Proving Temple's hypothesis for ¹A₁, ³B₂ and ¹B₂ in He₂H³⁺ (equilateral triangle, R = 1.25 bohr)

Two electrons move in the continuum around fixed nuclei: He(1), He(2) and H form an equilateral triangle of side R, where R = 1.25. In atomic units Ĥ = h₁ + h₂ + 1/r₁₂, with h = −∇²/2 − 2/r_He(1) − 2/r_He(2) − 1/r_H. Energies omit the nuclear repulsion, 2·2/1.25 + 4/1.25 = 6.4. The point group is C2v, with He(1) at (0, 0.63, −0.22), He(2) at (0, −0.63, −0.22) and H at (0, 0, 0.87). In each of the sectors ¹A₁ (totally symmetric), ³B₂ (transforming like y) and ¹B₂, the levels are E₀ ≤ E₁ ≤ …, with each multiplet counted once. How much repulsion must a bound on E₁ keep for Temple's inequality to bound E₀?

Bounds are rounded outwards (lower ones and ρ down, upper ones up). Gaps and widths come from the printed numbers, and the gaps are rounded up.

For a normalized ψ of K symmetrized correlated Gaussians, λ = ⟨Ĥ⟩ is an upper bound and r = (Ĥ − λ)ψ is the residual. If λ < ρ ≤ E₁, then (Ĥ − E₀)(Ĥ − ρ) ≥ 0, which gives Temple's E₀ ≥ λ − ‖r‖²/(ρ − λ). Even with half its kinetic energy, h is certified to stay above −6.9. So with T the electrons' kinetic energy and any s > 0, Ĥ + c ≥ (T + s)/2 for c = 13.8 + s/2. Dividing the product by Ĥ + c discounts the residual's short wavelengths, and gives the weighted bound E₀ ≥ λ − μ(ρ + c)/(ρ − λ) for a certified μ ≥ 2⟨r|(T + s)⁻¹|r⟩. Both norms are rounded up far enough to cover the rounding of λ.

The states of h below −0.57 are counted by the eigenvalues above 1 of its Birman–Schwinger kernel. Expanding that in 1950 Sturmians, with a bound on the rest, shows that eigenvalue number 31 is at most 0.966, so there are only 30: 13×a₁ + 7×b₂ + 7×b₁ + 3×a₂. Gaussian orbitals |i⟩ approximate those, and 3×a₁ + 2×b₂ + a₂ + 2×b₁ more, marked °, allow for correlation. Bounds on their residuals prove h ≥ Σ eᵢ|i⟩⟨i| − 0.57(1 − P), where P projects on all 38. These are the main ones used below, with their radius about the centre of charge, their mean inverse distance from each kind of centre (which shows where they sit) and their e:

orbital | √⟨r²⟩ | ⟨1/r_He(1)⟩ | ⟨1/r_H⟩ | e
1a₁ | 0.860 | 1.50 | 0.95 | −4.866
1b₂ | 1.09 | 1.50 | 0.76 | −3.512
2a₁ | 1.34 | 0.83 | 1.34 | −2.697
3a₁ | 2.2 | 0.63 | 0.52 | −1.851
2b₂ | 2.3 | 0.59 | 0.58 | −1.495
3b₂ | 2.6 | 0.54 | 0.43 | −1.368
6a₁ | 3.1 | 0.42 | 0.52 | −1.227
4b₂ | 4.5 | 0.32 | 0.32 | −0.820
12a₁ | 5.4 | 0.25 | 0.29 | −0.709
8b₂° | 2.5 | 1.02 | 0.78 | −0.339

Without repulsion a configuration has its bare energy, the sum of its e. A state with an electron outside P is only known to lie above −4.866 − 0.57 = −5.436, a ceiling on every bound from these orbitals. Bazley's projection restores part of the repulsion: by Cauchy–Schwarz, 1/r₁₂ is at least the operator that is (Q r₁₂ Q)⁻¹ on a set Q of configurations and 0 elsewhere, so that replacement lowers every level. A bound is set either by an eigenvalue of the matrix inside Q or by something left outside. Q starts from the lowest two configurations. Each later step adds the lowest one outside if that holds the bound down, and otherwise the one that gains most at that step. The first few give a certificate: with their bare energies D on a diagonal and a rounded matrix M ≥ Q r₁₂ Q, completing squares in D + M⁻¹ − x leaves as many negative ones as there are eigenvalues below x. That is done with the exact M⁻¹ and shown rounded, without terms under 0.0005, and rounding M and x can leave it a little below the table's row for the same configurations. The conclusions use each table's last row, and not these short certificates. Each table also shows how far below λ the two bounds on E₀ fall with that ρ, rounded up.

¹A₁ has 16·17/2 (a₁⊗a₁) + 9·10/2 (b₂⊗b₂) + 9·10/2 (b₁⊗b₁) + 4·5/2 (a₂⊗a₂) = 236 configurations. With K = 256 (62 s), λ = −8.63789256, ‖r‖² = 0.0724, s = 2, c = 14.8 and μ = 1.69×10⁻⁶.

added to Q | its bare energy | ρ set by | ρ | ρ − λ | Temple gap | weighted gap
nothing |  | 1a₁ 2a₁ | −7.563 | 1.07489256 | 0.0674 | 0.00001138
(1a₁)² | −4.866 − 4.866 = −9.732 | 1a₁ 2a₁ | −7.563 | 1.07489256 | 0.0674 | 0.00001138
1a₁ 2a₁ | −4.866 − 2.697 = −7.563 | (1b₂)² | −7.024 | 1.61389256 | 0.0449 | 0.00000815
(1b₂)² | −3.512 − 3.512 = −7.024 | Q's matrix | −6.835 | 1.80289256 | 0.0402 | 0.00000747
1a₁ 6a₁ | −4.866 − 1.227 = −6.093 | Q's matrix | −6.817 | 1.82089256 | 0.0398 | 0.00000741
1a₁ 12a₁ | −4.866 − 0.709 = −5.575 | Q's matrix | −6.812 | 1.82589256 | 0.0397 | 0.00000740
(2a₁)² | −2.697 − 2.697 = −5.394 | Q's matrix | −6.808 | 1.82989256 | 0.0396 | 0.00000739
all 236 |  | Q's matrix | −6.768 | 1.86989256 | 0.0388 | 0.00000726

Dropping the repulsion already gives ρ > λ. For the first three, with x = −6.836:

rows of M | rows of M⁻¹, to four decimals | diagonal of D + M⁻¹ − x
1.101  −0.063  −0.269 | 0.9579  0.0523  0.1910 | −1.9381
−0.063  1.377  −0.061 | 0.0523  0.7305  0.0429 | 0.0035
−0.269  −0.061  1.366 | 0.1910  0.0429  0.7716 | 0.5836

The quadratic form is about −1.938(v₁ − 0.027v₂ − 0.099v₃)² + 0.602(v₃ + 0.080v₂)² + 0.0011v₂². Outside Q nothing is below 1a₁ 3a₁ at −6.717, so E₁ ≥ −6.836, against the table's −6.835.

³B₂ has 16·9 (a₁⊗b₂) + 9·4 (b₁⊗a₂) = 180 configurations. With K = 256 (64 s), λ = −7.64718833, ‖r‖² = 0.0725, s = 2, c = 14.8 and μ = 1.88×10⁻⁶.

added to Q | its bare energy | ρ set by | ρ | ρ − λ | Temple gap | weighted gap
nothing |  | 1a₁ 2b₂ | −6.361 | 1.28618833 | 0.0564 | 0.00001234
1a₁ 1b₂ | −4.866 − 3.512 = −8.378 | 1a₁ 2b₂ | −6.361 | 1.28618833 | 0.0564 | 0.00001234
1a₁ 2b₂ | −4.866 − 1.495 = −6.361 | 1a₁ 3b₂ | −6.234 | 1.41318833 | 0.0514 | 0.00001140
1a₁ 3b₂ | −4.866 − 1.368 = −6.234 | 1b₂ 2a₁ | −6.209 | 1.43818833 | 0.0505 | 0.00001124
1b₂ 2a₁ | −3.512 − 2.697 = −6.209 | Q's matrix | −5.936 | 1.71118833 | 0.0424 | 0.00000974
1a₁ 4b₂ | −4.866 − 0.820 = −5.686 | Q's matrix | −5.928 | 1.71918833 | 0.0422 | 0.00000971
1a₁ 8b₂° | −4.866 − 0.339 = −5.205 | Q's matrix | −5.921 | 1.72618833 | 0.0421 | 0.00000968
all 180 |  | Q's matrix | −5.905 | 1.74218833 | 0.0417 | 0.00000960

Dropping the repulsion already gives ρ > λ. For the first three, with x = −5.936:

rows of M | rows of M⁻¹, to four decimals | diagonal of D + M⁻¹ − x
1.522  −0.161  0.156 | 0.6654  0.0426  −0.0379 | −1.7766
−0.161  2.333  −0.206 | 0.0426  0.4345  0.0330 | 0.0095
0.156  −0.206  2.508 | −0.0379  0.0330  0.4038 | 0.1058

The quadratic form is about −1.777(v₁ − 0.024v₂ + 0.021v₃)² + 0.107(v₃ + 0.301v₂)² + 0.0008v₂². Outside Q nothing is below 1b₂ 2a₁ at −6.209, so E₁ ≥ −6.209.

¹B₂ has 16·9 (a₁⊗b₂) + 9·4 (b₁⊗a₂) = 180 configurations. With K = 256 (62 s), λ = −7.1328650, ‖r‖² = 0.0706, s = 5, c = 16.3 and μ = 3.36×10⁻⁶.

added to Q | its bare energy | ρ set by | ρ | ρ − λ | Temple gap | weighted gap
nothing |  | 1a₁ 2b₂ | −6.361 | 0.7718650 | 0.0915 | 0.0000433
1a₁ 1b₂ | −4.866 − 3.512 = −8.378 | 1a₁ 2b₂ | −6.361 | 0.7718650 | 0.0915 | 0.0000433
1a₁ 2b₂ | −4.866 − 1.495 = −6.361 | 1a₁ 3b₂ | −6.234 | 0.8988650 | 0.0786 | 0.0000377
1a₁ 3b₂ | −4.866 − 1.368 = −6.234 | 1b₂ 2a₁ | −6.209 | 0.9238650 | 0.0765 | 0.0000367
1b₂ 2a₁ | −3.512 − 2.697 = −6.209 | Q's matrix | −5.928 | 1.2048650 | 0.0586 | 0.0000290
1a₁ 4b₂ | −4.866 − 0.820 = −5.686 | Q's matrix | −5.919 | 1.2138650 | 0.0582 | 0.0000288
1a₁ 8b₂° | −4.866 − 0.339 = −5.205 | Q's matrix | −5.912 | 1.2208650 | 0.0579 | 0.0000286
all 180 |  | Q's matrix | −5.891 | 1.2418650 | 0.0569 | 0.0000282

Dropping the repulsion already gives ρ > λ. For the first three, with x = −5.923:

rows of M | rows of M⁻¹, to four decimals | diagonal of D + M⁻¹ − x
0.984  −0.190  0.197 | 1.0468  0.0790  −0.0761 | −1.4082
−0.190  2.316  −0.208 | 0.0790  0.4410  0.0305 | 0.0030
0.197  −0.208  2.494 | −0.0761  0.0305  0.4095 | 0.0985

The quadratic form is about −1.408(v₁ − 0.056v₂ + 0.054v₃)² + 0.103(v₃ + 0.256v₂)² + 0.0007v₂². Outside Q nothing is below 1b₂ 2a₁ at −6.209, so E₁ ≥ −6.209.

Below, E₀ is enclosed by λ and the smallest gap. Separate Ritz calculations bound E₁ from above. The width of E₀'s enclosure is given relative to the ionization energy (the ion's ground energy, from a separate trial function, less this level's upper bound: −4.864 + 8.637 = 3.773 for ¹A₁, −4.864 + 7.647 = 2.783 for ³B₂, −4.864 + 7.132 = 2.268 for ¹B₂).

sector | leading configurations of E₀ → E₁ (uncertified) | E₀ | width | E₁ | E₁ − E₀
¹A₁ | (1a₁)² (97%) → 1a₁ 2a₁ (94%) | [−8.63789982, −8.63789256] | 0.00019% | [−6.768, −6.695] | [1.869, 1.943]
³B₂ | 1a₁ 1b₂ (99%) → 1a₁ 2b₂ (86%) | [−7.64719793, −7.64718833] | 0.00034% | [−5.905, −5.890] | [1.742, 1.758]
¹B₂ | 1a₁ 1b₂ (95%) → 1a₁ 2b₂ (86%) | [−7.1328932, −7.1328650] | 0.0012% | [−5.891, −5.869] | [1.241, 1.264]

The second Ritz value of ψ's Gaussians, −5.860 in ³B₂ and −5.842 in ¹B₂, is above E₁ and would be a false ρ. The lowest triplet is ³B₂, as the same methods give ³A₁ ≥ −6.905, ³B₁ ≥ −6.504 and ³A₂ ≥ −5.768.